The Hartree–Fock weight in triplet AlB, from energy moments

AlB has a bond of 2.23 Å, with z pointing from Al to B. Ĥ is the Coulomb Hamiltonian of 6 electrons (12 more are frozen) in 8 orbitals: 5σ² 6σ² 7σ¹ 2π¹ of Hartree–Fock (ROHF) in cc-pVTZ, and the 4 virtual combinations closest to the STO-3G space. Its rounded integrals define a finite-basis problem, not the continuum one. Energies are in mEh, with totals counted from E(ROHF) = −266.455 Eh. The spin-averaged Fock levels are 5σ −553 (65% on B), 6σ −334 (81% on Al), 7σ −117 (85% on B), 2π −95/160, 3π 274/286 and 8σ 483 (67% on Al). Percentages are uncertified weights of orbitals on atoms and, below, of vectors in excitations i → a of the ROHF determinant (only the largest are listed).

ψ is the lowest of 384 ³B₂ states (in C₂v), with energy E₀. Bound w = |⟨Φ|ψ⟩|², for the ROHF determinant Φ, from its Lanczos coefficients a_k (diagonal) and b_k, which encode its energy moments, and a sharp floor under the second level. Bounds are rounded outwards. Widths are taken from the printed bounds; other table entries, intermediate steps and diagnostics use unrounded values.

As exceptions, (V/D)², the share of the variance and the share of the slack come from the printed numbers.

The second ³B₂ level (70% 6σ → 7σ), rounded down, is β = 101. A verified Cholesky factorization of Ĥ − β plus a rank-one term proves that only ψ lies below it (this step needs the whole matrix, and is not timed below). So w is Φ's whole weight below 101. These are the heaviest excitations in ψ, each with the norm V and mean energy D of its part of ĤΦ, and the first-order weight (V/D)² (all uncertified):
excitation | coupling V | energy D | (V/D)² | weight in ψ
5σ 6σ → 2π 3π | 75 | 866 | 0.0075 | 0.010
6σ² → 3π² | 76 | 779 | 0.0095 | 0.0088
6σ 2π → 7σ 3π | 26 | 348 | 0.0056 | 0.0064
6σ → 7σ | 0 | – | 0 | 0.0061
5σ² → 2π² | 61 | 835 | 0.0053 | 0.0054

Their V² make up 46% of the variance, b₁² = 184.82². With a₁ = 0, Cantelli's inequality gives w ≥ 101²/(101² + 184.82²) ≈ 0.229. Next, a₂ = 911.31, so the Ritz values are 455.655 ∓ √(455.655² + 184.82²) = −36.06 and 947.37. As E₀ is below the first, averaging (Ĥ − 947.37)² in Φ gives w ≤ (184.82² + 947.37²)/983.43² ≈ 0.964 (Gauss). For the other side, the pivots of the Lanczos matrix minus β start from d₁ = −101, with d₂ = 911.31 − 101 + 184.82²/101 = 1148.5. Closing the chain with a* = β + b₂²/d₂ = 101 + 374.35²/1148.5 = 223.0 makes β an eigenvalue, with the levels −68.5, 101 and 1101.8 (Gauss–Radau) and the lowest eigenvector (1, −0.3704, 0.4757). No spectrum with these moments has less weight below β (Chebyshev–Markov–Stieltjes), so w ≥ 1/(1 + 0.3704² + 0.4757²) ≈ 0.733.

Repeating this for 10 steps (2 ms to find a_k and b_k), the lowest levels also enclose E₀ (Lehmann, Ritz). The last column uses the uncertified w = 0.93308:
k | a_k | b_k | d_k | a* | E₀ ≥ | E₀ ≤ | w ≥ | w ≤ | width/(1 − w)
1 | 0 | 185 | −101 | −237 | −338.2 | 0 | 0.229 | 1 | 12
2 | 911 | 374 | 1148 | 223 | −68.5 | −36.0 | 0.733 | 0.964 | 3.5
3 | 1274 | 542 | 1051 | 380 | −46.4 | −40.4 | 0.892 | 0.951 | 0.88
4 | 1342 | 758 | 962 | 698 | −43.4 | −41.3 | 0.922 | 0.947 | 0.37
5 | 1430 | 800 | 732 | 975 | −42.78 | −41.86 | 0.929 | 0.943 | 0.21
6 | 1557 | 721 | 583 | 993 | −42.61 | −42.21 | 0.9321 | 0.9390 | 0.10
7 | 1411 | 673 | 417 | 1188 | −42.58 | −42.42 | 0.9327 | 0.9357 | 0.045
8 | 1770 | 847 | 583 | 1333 | −42.562 | −42.507 | 0.9329 | 0.9342 | 0.019
9 | 2016 | 913 | 683 | 1322 | −42.558 | −42.537 | 0.93300 | 0.93351 | 0.0076
10 | 2025 | 903 | 703 | 1262 | −42.5558 | −42.5481 | 0.93304 | 0.93325 | 0.0031

At k = 3, 70% of the slack is in the lower bound, whose spectrum puts 0.068 at 101. The true second level has 0.016, and the heaviest excited levels have 0.016 at 101 (70% 6σ → 7σ), 0.0049 at 531 (32% 6σ → 8σ) and 0.0059 at 741 (32% 5σ 6σ → 2π 3π), uncertified. Lowering β to 29 or −14 would leave w ≥ 0.770 or 0.373. Knowing E₀ = −42.55 would give Eckart's w ≥ 101/143.55 ≈ 0.703, and Gordon's w ≤ 1/(1 + (42.55/184.82)²) ≈ 0.950, and then [0.907, 0.942] at k = 2, [0.9289, 0.9380] at k = 3 and [0.9320, 0.9353] at k = 4.

Varying Al–B, with new orbitals each time:
Al–B | b₁ | a₂ | b₂ | β | w ≥ (Cantelli) | w at k = 2 | w later | heaviest excitation
1.90 Å | 185 | 1041 | 473 | 96 | 0.211 | [0.680, 0.972] | [0.9368, 0.9418] at k = 7 | 0.93% 5σ 6σ → 2π 3π
2.23 Å | 185 | 911 | 374 | 101 | 0.229 | [0.733, 0.964] | [0.9327, 0.9357] at k = 7 | 1.0% 5σ 6σ → 2π 3π
2.60 Å | 185 | 804 | 306 | 104 | 0.239 | [0.764, 0.955] | [0.9278, 0.9325] at k = 6 | 1.2% 5σ 6σ → 2π 3π
3.00 Å | 184 | 722 | 247 | 104 | 0.241 | [0.793, 0.946] | [0.9260, 0.9309] at k = 5 | 1.3% 5σ 6σ → 2π 3π
3.60 Å | 181 | 688 | 203 | 89 | 0.194 | [0.805, 0.943] | [0.9305, 0.9335] at k = 5 | 1.9% 5σ² → 2π²

So w falls at each step up to 2.60 Å.